Ising model on the honeycomb lattice, with J₁, J₂, J₃ and Y

The infinite honeycomb lattice consists of the integer points (x, y) with x − y not divisible by 3, with metric R² = x² + xy + y². Each site has a spin σ = ±1, and H = Σ J σᵢσⱼ + Σ Y σᵢσⱼσₖσₗ, counting each pair once, with couplings labelled by symmetry class. Y acts on every image of the centred triangle (1,−1), (1,0), (2,0), (0,1) (1 per site).

class | R² | example | pairs per site
1 | 1 | (1,0) to (0,1) | 3/2
2 | 3 | (2,0) to (0,1) | 3
3 | 4 | (−1,0) to (1,0) | 3/2

Bound the ground-state energy per site, E₀, for (J₁, J₂, J₃, Y) = (3, 1, 1, −1), (3, 2, 2, −1), (−5, 2, −1, 1), (5, −1, −4, 1) and (−3, 1, 1, 2).

With spatial averages C = ⟨σᵢσⱼ⟩ and U = ⟨σᵢσⱼσₖσₗ⟩, the energy per site is E = (3/2)J₁C₁ + 3J₂C₂ + (3/2)J₃C₃ + YU. An inequality that holds in every state of a small cluster can be averaged over all the cluster's symmetry images. That makes it a linear constraint on these moments in any configuration, periodic or not. Below, a, b, c, … are the values on a cluster's sites, in order, and brackets give the classes of their pairs. Each step adds a constraint that the last optimum violates, and minimizes E again. The steps were picked from a wider search, with the final certificate known.

For (3, 1, 1, −1), E = (9/2)C₁ + 3C₂ + (3/2)C₃ − U. Term by term, E ≥ −10 at the moments (C₁, C₂, C₃, U) = (−1, −1, −1, 1).
On the triangle a (1,0), b (2,0), c (0,1) [ab, ac in class 1; bc in 2], ⟨(a+b+c)²⟩ = 3 + 4C₁ + 2C₂ ≥ 1, as the sum is odd, so L₁ = 1 + 2C₁ + C₂ ≥ 0. It was −2 at the last optimum; now linear programming gives E ≥ −11/2 at (0, −1, −1, 1).
On the right triangle a (−1,0), b (1,0), c (0,1) [bc in 1; ac in 2; ab in 3], (a+b+c)² ≥ 1 gives L₂ = 1 + C₁ + C₂ + C₃ ≥ 0. It was −1; now E ≥ −4 at (−1, 1, −1, 1).
On the centred triangle a (1,−1), b (1,0), c (2,0), d (0,1), add these lines, whose means follow the arrows:
  ab + bc + bd → 3C₁
  −(ac + ad + cd) → −3C₂
  −3abcd → −3U
Over 2⁴ states the least sum is −3, so L₃ = 1 + C₁ − C₂ − U ≥ 0. It was −2, but (−1/3, −1/3, −1/3, 1) still reaches −4.
On a (1,0), b (2,0), c (0,1), d (2,1), e (0,2) [ab, ac, bd, ce in 1; ad, ae, bc, de in 2; be, cd in 3], ⟨(a+b+c+d+e)²⟩ = 5 + 8C₁ + 8C₂ + 4C₃ ≥ 1, so L₄ = 1 + 2C₁ + 2C₂ + C₃ ≥ 0. It was −2/3; now E ≥ −3 at (−1/3, −1/3, 1/3, 1).
The certificate is E + 3 = (1/2)L₁ + (1/2)L₃ + (3/2)L₄ + (1/2)(1 − U), in which no term is negative. From above, a search of periodic cells suggests σ = −1 only where 4x − y ≡ 1, 2, 4, 11 mod 12 (8-site cell). Per cell 8 of 12, 16 of 24 and 4 of 12 pairs are antiparallel, which matches the optimum, so E₀ = −3.
Relative to the ordering energy (a uniformly random configuration’s energy minus this one’s), 3, the gap went 233%, 83%, 33%, 33%, 0, and dropping one constraint reopens it to 8.3% (L₁), 33% (L₃) or 33% (L₄). For general couplings the multipliers are (J₁ + 2J₂ − 4J₃)/2 on L₁, (J₁ − 4J₂ + 2J₃)/2 on L₃, 3J₃/2 on L₄ and (4J₂ − J₁ − 2J₃ − 2Y)/2 on (1 − U). Varying J₂ alone, the proof holds for 3/4 ≤ J₂ ≤ 5/4. Below 3/4 the structure is beaten by σ = −1 only where x − y ≡ 2 mod 3 (2-site cell), with moments (−1, 1, −1, −1).

For (3, 2, 2, −1), E = (9/2)C₁ + 6C₂ + 3C₃ − U. With L₁ to L₄, E ≥ −11/2 at (1, −1, −1, 1).
On (2,0), (0,1), (1,2) [all pairs in class 2], (a+b+c)² ≥ 1 gives L₅ = 1 + 3C₂ ≥ 0. It was −2; now E ≥ −9/2 at (1/3, −1/3, −1, 1).
On the centred triangle a (1,−1), b (1,0), c (2,0), d (0,1) [ab, bc, bd in 1; ac, ad, cd in 2; abcd in U], ⟨(1−a)(1+b)(1−c)(1−d) + (1+a)(1−b)(1+c)(1+d)⟩ = 2 − 6C₁ + 6C₂ − 2U, so L₆ = 1 − 3C₁ + 3C₂ − U ≥ 0. It was −2; now E ≥ −4 at (0, 0, −1, 1).
The certificate is E + 4 = (21/8)L₄ + (1/4)L₆ + (3/8)(1 + C₃) + (3/4)(1 − U). Take σ = −1 only at (1,0), (0,1), (0,2), (1,3), with periods (2,2), (−2,4) (8-site 2×2 cell). Per cell 6 of 12, 12 of 24 and 12 of 12 pairs are antiparallel, which matches the optimum, so E₀ = −4.
Relative to the ordering energy, 4, the gap went 38%, 13%, 0, and dropping one constraint reopens it to 38% (L₄) or 13% (L₆). The simpler choice of σ = −1 only where x − y ≡ 1, 2 mod 6 (4-site cell) has moments (1/3, −1/3, −1, −1), so the certificate's nonzero term is 1 − U = 2, and it lies (3/4)·2 = 3/2 above the lower bound.

For (−5, 2, −1, 1), E = −(15/2)C₁ + 6C₂ − (3/2)C₃ + U. With L₁ to L₆, E ≥ −8 at (1, 1/3, 1, −1).
On the sites of L₁, (b+c−a)² ≥ 1 gives L₇ = 1 − 2C₁ + C₂ ≥ 0. It was −2/3; now E ≥ −7 at (1/3, −1/3, 1, −1).
On the sites of L₂, (a−b+c)² ≥ 1 gives L₈ = 1 − C₁ + C₂ − C₃ ≥ 0. It was −2/3; now E ≥ −6 at (1/3, −1/3, 1/3, −1).
On the sites of L₄, ⟨(a−b−c+d+e)²⟩ = 5 − 8C₁ + 8C₂ − 4C₃ ≥ 1, so L₉ = 1 − 2C₁ + 2C₂ − C₃ ≥ 0. It was −2/3; now E ≥ −5 at (1/3, −1/3, −1/3, −1).
The certificate is E + 5 = (1/4)L₅ + (9/4)L₇ + (3/2)L₉ + (1 + U). Take σ = −1 only where y ≡ 0, 1 mod 4 (8-site cell). Per cell 4 of 12, 16 of 24 and 8 of 12 pairs are antiparallel, which matches the optimum, so E₀ = −5.
Relative to the ordering energy, 5, the gap went 60%, 40%, 20%, 0, and dropping one constraint reopens it to 20% (L₇) or 20% (L₉). Dropping just L₅ costs nothing. As C₃ = −1/3 + (1/3)L₅ + L₇ − L₉, any configuration within ε of E₀ has −1/3 − (2/3)ε ≤ C₃ ≤ −1/3 + (4/3)ε.

For (5, −1, −4, 1), E = (15/2)C₁ − 3C₂ − 6C₃ + U. With L₁ to L₉, E ≥ −35/2 at (−1, 1, 1, −1).
On the sites of L₂, (b+c−a)² ≥ 1 gives L₁₀ = 1 + C₁ − C₂ − C₃ ≥ 0. It was −2; now E ≥ −17/2 at (−1/3, −1/3, 1, −1).
On the sites of L₆, ⟨(1−a)(1−b)(1−c)(1−d) + (1+a)(1+b)(1+c)(1+d)⟩ = 2 + 6C₁ + 6C₂ + 2U, so L₁₁ = 1 + 3C₁ + 3C₂ + U ≥ 0. It was −2; now E ≥ −7 at (0, 0, 1, −1).
The certificate is E + 7 = (21/4)L₁₀ + (3/4)L₁₁ + (3/4)(1 − C₃) + (1/4)(1 + U). Take σ = +1 only at (0,1), (2,1), with periods (2,2), (−2,4) (8-site 2×2 cell). Per cell 6 of 12, 12 of 24 and 0 of 12 pairs are antiparallel, which matches the optimum, so E₀ = −7.
Relative to the ordering energy, 7, the gap went 150%, 21%, 0, and dropping one constraint reopens it to 150% (L₁₀) or 21% (L₁₁). For general couplings the multipliers are (3J₁ − 6J₂)/4 on L₁₀, (J₁ + 2J₂)/4 on L₁₁, (6J₂ − 3J₁ − 6J₃)/4 on (1 − C₃) and (4Y − J₁ − 2J₂)/4 on (1 + U). Varying J₂ alone, the proof holds for −3/2 ≤ J₂ ≤ −1/2. Below −3/2 the structure is beaten by σ = −1 only where x − y ≡ 2 mod 3 (2-site cell), with moments (−1, 1, −1, −1). Above −1/2 it is beaten by σ = −1 only where x + y ≡ 0 mod 2 (4-site cell), with moments (−1/3, −1/3, 1, 1).

For (−3, 1, 1, 2), E = −(9/2)C₁ + 3C₂ + (3/2)C₃ + 2U. With L₁ to L₁₁, E ≥ −6 at (1/3, −1/3, −1, −1).
The certificate is E + 6 = (1/4)L₅ + (9/4)L₇ + (3/2)(1 + C₃) + 2(1 + U). Take σ = −1 only where x − y ≡ 1, 2 mod 6 (4-site cell). Per cell 2 of 6, 8 of 12 and 6 of 6 pairs are antiparallel, which matches the optimum, so E₀ = −6.
Relative to the ordering energy, 6, dropping one constraint reopens the gap to 17% (L₇). Dropping just L₅ costs nothing. As C₁ = 1/3 + (1/6)L₅ − (1/2)L₇, any configuration within ε of E₀ has 1/3 − (2/9)ε ≤ C₁ ≤ 1/3 + (2/3)ε.

The searches whose results were kept took 0.7 s.